A ring of 21 squares around 2/5 of a flux quantum

· A B C D E ·
F G H I J K ·
L ○ ○ ○ M N ·
O P Q R S T U

A flux f = 2/5 threads the hole ○, and the lettered unit squares are field-free, with Neumann walls. Bound the lowest eigenvalue λ₁ of the continuum magnetic Laplacian.

Bounds, including those on the difference between two levels, are rounded outwards (lower ones down, upper ones up). Gaps and that difference come from the printed bounds.

For an upper bound, let ψ have constant modulus, and let its phase change only across the strips from the hole to the outside: L, P, Q and R of length 1; AG, BH, CI and MN of length 2. They add like resistors, to Σ1/length = 6, so λ₁ ≤ (4π/5)²/(21×6) ≤ 0.0502.

From below, split ψ into its means on the squares and a remainder, which costs at least π². That gives 1/λ₁ ≤ 1/a + 1/π², where a is the lowest level of the squares' graph Laplacian, with the phase 4π/5 on OP. Less 0.0253, that matrix has these Gaussian pivots:

square | neighbours | diagonal | pivot
A | B G | 1.9747 | 1.975
B | A C H | 2.9747 | 2.468
C | B D I | 2.9747 | 2.570
D | C E J | 2.9747 | 2.586
E | D K | 1.9747 | 1.588
F | G L | 1.9747 | 1.975
G | A F H | 2.9747 | 1.839
H | B G I | 2.9747 | 1.653
I | C H J | 2.9747 | 1.560
J | D I K M | 3.9747 | 2.459
K | E J N | 2.9747 | 1.583
L | F O | 1.9747 | 1.156
M | J N S | 2.9747 | 2.350
N | K M T | 2.9747 | 1.537
O | L P | 1.9747 | 1.077
P | O Q | 1.9747 | 1.046
Q | P R | 1.9747 | 1.019
R | Q S | 1.9747 | 0.993
S | M R T | 2.9747 | 1.454
T | N S U | 2.9747 | 1.027
U | T | 0.9747 | 0.0012

All 21 are positive, so a > 0.0253 and λ₁ ≥ 0.0252. On Crouzeix–Raviart triangles of diameter h:

h | edges | Liu's bound | linear Ritz | gap/Ritz | time
1 | 141 | 0.0276 | 0.0327 | 16% | 40 ms
1/2 | 534 | 0.0289 | 0.0310 | 6.8% | 50 ms
1/4 | 2076 | 0.02947 | 0.03029 | 2.7% | 90 ms
1/8 | 8184 | 0.02970 | 0.03003 | 1.1% | 0.5 s

Given Liu's bound on a higher level, Lehmann–Goerisch with quartic elements encloses two.

f | graph bound | given | λ₁ | λ₂ | strips' bound
1/12 | 0.00128 | λ₃ ≥ 0.284 | 0.001518 to 0.001519 | 0.1978 to 0.1979 | π²/4536 ≤ 0.00218
1/6 | 0.00510 | λ₃ ≥ 0.315 | 0.005998 to 0.005999 | 0.1717 to 0.1718 | π²/1134 ≤ 0.00871
1/4 | 0.0111 | λ₃ ≥ 0.347 | 0.01316 to 0.01317 | 0.1454 to 0.1455 | π²/504 ≤ 0.0196
1/3 | 0.0188 | λ₃ ≥ 0.378 | 0.02232 to 0.02233 | 0.1219 to 0.1220 | 2π²/567 ≤ 0.0349
2/5 | 0.0252 | λ₃ ≥ 0.398 | 0.02986 to 0.02987 | 0.1069 to 0.1070 | 8π²/1575 ≤ 0.0502
5/12 | 0.0266 | λ₃ ≥ 0.402 | 0.03152 to 0.03153 | 0.1039 to 0.1040 | 25π²/4536 ≤ 0.0544
1/2 | 0.0304 | λ₃ ≥ 0.411 | 0.03599 to 0.03600 | 0.09653 to 0.09654 | π²/126 ≤ 0.0784

At f = 1/2 they avoid crossing by 0.0605 to 0.0606, and the lower quartic state has these probabilities, in percent and uncertified:

  · 4.9 5.7 6.5 7.1 7.3   ·
2.6 4.1 5.5 6.4 6.8 7.1   ·
1.1   ○   ○   ○ 6.1 6.6   ·
0.2 0.1 0.9 2.8 5.1 6.3 6.8